Delsarte–Yudin and Cohn–Woo three-point bounds for 10 axes on ℝP² with the Yukawa repulsion exp(−3r)/r

N = 10 undirected axes in ℝ³ act as classical particles. Two at an angle θ have the distance r = sin θ. The energy E sums exp(−3r)/r over all 45 pairs, and E₀ is its minimum.

Bounds are rounded outwards (lower ones down, upper ones up). The percentages that pairs and triples leave or close come from the printed bounds.

Write exp(−3r)/r as f(t), with t = cos²θ. The zonal polynomials of ℝP² are P₁ = (3t − 1)/2, P₂ = (35t² − 30t + 3)/8, P₃ = (231t³ − 315t² + 105t − 5)/16, P₄ = (6435t⁴ − 12012t³ + 6930t² − 1260t + 35)/128, … By the addition theorem, each structure factor S_k = 1 + (1/5) Σ_pairs P_k(t) is a sum of squares. For h = Σ c_k P_k,
E = 50 c₀ − 5 h(1) + Σ_pairs (f − h) + 5 Σ_(k≥1) c_k S_k,
so E₀ ≥ 50 c₀ − 5 h(1) if h ≤ f and c₁, c₂, … ≥ 0.

Where should h touch f? The uniform moments are ⟨t^j⟩ = 1/3, 1/5, 1/7, … If S₁ to S_m vanished, a particle's 9 partners would have Σ t^j = 10⟨t^j⟩ − 1 = 7/3, 1, 3/7, … up to j = m. Rule m, the Gauss or Radau quadrature for these sums, puts w partners at each root t of a polynomial. As f's derivatives are nonnegative, its Hermite interpolant there is an h ≤ f. Each has c_k ≥ 0, and proves E₀ ≥ 5 Σ w f. The last column is the rule's own 1 + Σ w P_(m+1)(t), which no real configuration can make negative. All entries are calculated from the unrounded t and w.
m | polynomial | t (w) | f(t) | lower bound | S_(m+1)
1 | 27t − 7 | 7/27 (9) | 0.08787 | 3.953 | −1.7
2 | t(7t − 3) | 0 (3.56), 3/7 (5.44) | 0.04979, 0.1370 | 4.6137 | 0
The rule for m = 3 is the same. Rule 2 has S₄ = 3.6, S₅ = −0.40, S₆ = 0.56, S₇ = 1.0, S₈ = 2.6. Imposing S_k ≥ 0 up to k = 14 gives 4.6252.

For an explicit h of degree 2, round the nodes to 0, 0.4, 0.4 (doubled where h is tangent). Calculated unrounded and shown to 5 decimals, f's divided differences are
order 0: 0.04979, 0.12639, 0.12639
order 1: 0.19151, 0.35008
order 2: 0.39643
h = 0.04979 + 0.19151t + 0.39643t(t − 0.4)
= 0.04979 + 0.03294t + 0.39643t²
= 0.14005 + 0.24849 P₁ + 0.09061 P₂.
Here f − h = t(t − 0.4)² f⁽³⁾(ξ)/6 ≥ 0, h(1) = 0.47915 and E₀ ≥ 4.606.

Could real particles follow rule 2? Call its shells A, B. The polynomials ℓ_a = Σ ℓ_ak P_k that are 1 on shell a and 0 on the others are 0.2222 − 1.5556 P₁, 0.7778 + 1.5556 P₁. Sums of their products would be uniform averages, so a pair in shell c, at t, would carry 10 Σ ℓ_ak ℓ_bk P_k(t)/n_k − ℓ_a(1)δ_bc − ℓ_b(1)δ_ac triangles with the other sides a and b, where n_k = 1, 5 counts harmonics. The table uses the unrounded t and ℓ.
ab on c | Gram determinant (best signs) | count
AA on A | 1 | 0.741
AB on A | 0.571 | 1.815
BB on A | 0.143 | 3.63
AA on B | 0.571 | 1.185
AB on B | 0.143 | 2.37
BB on B | 0.275 | 2.074
The counts aren't all integers.

For three distinct particles x, y, z let u = x·y, v = x·z, p = y·z − uv and q = (1 − u²)(1 − v²). The zonal polynomials of the azimuths about x become Q₀ = 1, Q₁ = p, Q₂ = 2p² − q, Q₃ = 4p³ − 3pq, Q₄ = 8p⁴ − 8p²q + q², Q₅ = 16p⁵ − 20p³q + 5pq², … Averaged over triples, for i, j of the parity of k, M_k[i, j] = 8⟨u^i v^j Q_k⟩ + ⟨u^(i+j) (1 − u²)^k⟩ is positive semidefinite, by the same addition theorem, and the Gram determinant requires q ≥ p². A semidefinite program adds this up to total degree D, and interval arithmetic verifies its bound.
D | moments | nearest shells t (w) with w > 0.06, uncertified | lower bound | seconds
8 | 14 | 0.01 (3.7), 0.43 (5.3) | no gain | 0.5
12 | 33 | 0.01 (3.5), 0.07 (0.2), 0.43 (5.3) | 4.6269 | 1.0
16 | 63 | 0 (1.9), 0.02 (1.8), 0.29 (0.6), 0.44 (4.3), 0.51 (0.4) | 4.6513 | 1.5
20 | 107 | 0.0002 (2.3), 0.03 (1.3), 0.17 (0.3), 0.38 (1.6), 0.47 (3.5) | 4.65886 | 12
24 | 168 | 0.01 (3.2), 0.08 (0.6), 0.29 (0.5), 0.42 (2.5), 0.47 (2.3) | 4.65959 | 47

The best of 1000 numerical descents has, numerically, the point group D6h, 3 kinds of site (6 + 3 + 1) and the Delaunay coordinations 5 (×6), 6 (×4). Its pairs lie at t = 0 (×9), 0.008 (×6), 0.047 (×3), 1/4 (×3), 0.391 (×6), 0.457 (×12), 0.484 (×6), where f = 0.04979, 0.05054, 0.05481, 0.08593, 0.1234, 0.1486, 0.1613 (at the unrounded t). Its verified energy gives 4.65959 ≤ E₀ ≤ 4.66461. Pairs alone leave 0.84% of the upper bound. Triples close 0% of that at D = 8, 4.3% at D = 12, 66.2% at D = 16, 85.4% at D = 20 and 87.3% at D = 24, leaving 0.11%.

At D = 16 the gain over pairs (uncertified) falls to 60% without M₁, 54% without M₂, 72% without M₃, 47% without M₄ and 51% without M₅. It stays above 95% without any one of q ≥ p² and M₀. These tests don't cover the other constraints. At D = 24, S₁ to S₆ are 0.00081, 0.0061, 0.19, 3.1, 0.24, 0.33 in the relaxed optimum and 4.3×10⁻⁵, 0.017, 0.17, 3.1, 0.18, 0.44 in the trial. No pair's slack can exceed the gap, so interval bounds on it show that a ground state has every r ≥ 0.46.